Energy bounds for the spin-½ Heisenberg chain with correlated random bonds

An infinite chain has spins Sₙ of length ½ (ħ = 1). A bond of type A adds 0.25 Sₙ·Sₙ₊₁ to H, and one of type B adds Sₙ·Sₙ₊₁. The letters form a Markov chain: A follows A with probability 1/2, and follows B with probability 1/4. Bound the ground-state energy per site, e.

Bounds are rounded outwards (lower ones down, upper ones up). Gaps and percentages come from the printed numbers.

A and B have frequencies 1/3 and 2/3. Share each term equally among the windows of three spins that hold it. H is the sum of the windows' operators, so e is at least the mean of their lowest levels.

bonds | frequency | operator | lowest level
AA | 1/6 | 0.125 S₁·S₂ + 0.125 S₂·S₃ | −0.125
AB | 1/6 | 0.125 S₁·S₂ + 0.5 S₂·S₃ | −(5 + 2√13)/32 ≈ −0.3816
BA | 1/6 | 0.5 S₁·S₂ + 0.125 S₂·S₃ | −(5 + 2√13)/32 ≈ −0.3816
BB | 1/2 | 0.5 S₁·S₂ + 0.5 S₂·S₃ | −0.5

So e ≥ −0.3981.

On four spins equal shares give −0.4136. Shares may depend on the word, if they still add up along the chain. These optimized and rounded ones do better:

bonds | frequency | operator | lowest level
AAA | 1/12 | 0.05 S₁·S₂ + 0.15 S₂·S₃ + 0.05 S₃·S₄ | −(5 + 2√7)/80 ≈ −0.1286
AAB | 1/12 | 0.05 S₁·S₂ + 0.1 S₂·S₃ + 0.15 S₃·S₄ | −(3 + 2√3)/40 ≈ −0.1616
ABA | 1/24 | 0.1 S₁·S₂ + 0.7 S₂·S₃ + 0.1 S₃·S₄ | −(9 + 2√39)/40 ≈ −0.5372
ABB | 1/8 | 0.1 S₁·S₂ + 0.6 S₂·S₃ + 0.25 S₃·S₄ | −(19 + 2√109)/80 ≈ −0.4985
BAA | 1/12 | 0.15 S₁·S₂ + 0.1 S₂·S₃ + 0.05 S₃·S₄ | −(3 + 2√3)/40 ≈ −0.1616
BAB | 1/12 | 0.15 S₁·S₂ + 0.05 S₂·S₃ + 0.15 S₃·S₄ | −(7 + 2√31)/80 ≈ −0.2267
BBA | 1/8 | 0.25 S₁·S₂ + 0.6 S₂·S₃ + 0.1 S₃·S₄ | −(19 + 2√109)/80 ≈ −0.4985
BBB | 3/8 | 0.25 S₁·S₂ + 0.5 S₂·S₃ + 0.25 S₃·S₄ | −0.5

So e ≥ −0.3911.

From above, cut the chain into blocks in symmetrized ground states, so that cut bonds average to zero. For example, open blocks have ground energies −0.188 for A, −0.750 for B, −0.404 for AAA, −0.948 for AAB, −0.808 for ABA, −1.135 for ABB, −1.506 for BAB and −1.616 for BBB. Cuts chosen from left to right, each after seeing the bonds of the longest allowed block and the next bond, give e ≤ −0.300 for blocks of up to 2 spins, −0.328 for 4, −0.339 for 6, −0.345 for 8 and −0.348 for 10.

In the optimized lower bounds below, each window may pass to the next any operator on their common spins, which can beat the shares printed above. A gap is the distance to −0.348, as a fraction of |e| ≈ 0.348.

spins | words | equal shares | gap | optimized | gap | time
3 | 4 | −0.3981 | 14% | −0.3981 | 14% | 0.1 s
4 | 8 | −0.4136 | 19% | −0.390 | 12% | 0.3 s
5 | 16 | −0.383 | 10% | −0.368 | 5.7% | 1 s
6 | 32 | −0.387 | 11% | −0.366 | 5.2% | 4 s
7 | 64 | −0.375 | 7.8% | −0.360 | 3.4% | 24 s

Hence −0.360 ≤ e ≤ −0.348. The lower bound comes from the optimized windows of seven spins in this table, by a separate certificate that is not printed. As an uncertified estimate, a matrix-product state on a typical sample of 1500 bonds has −0.353 per site, which suggests that roughly 42% of this gap is the upper bound's.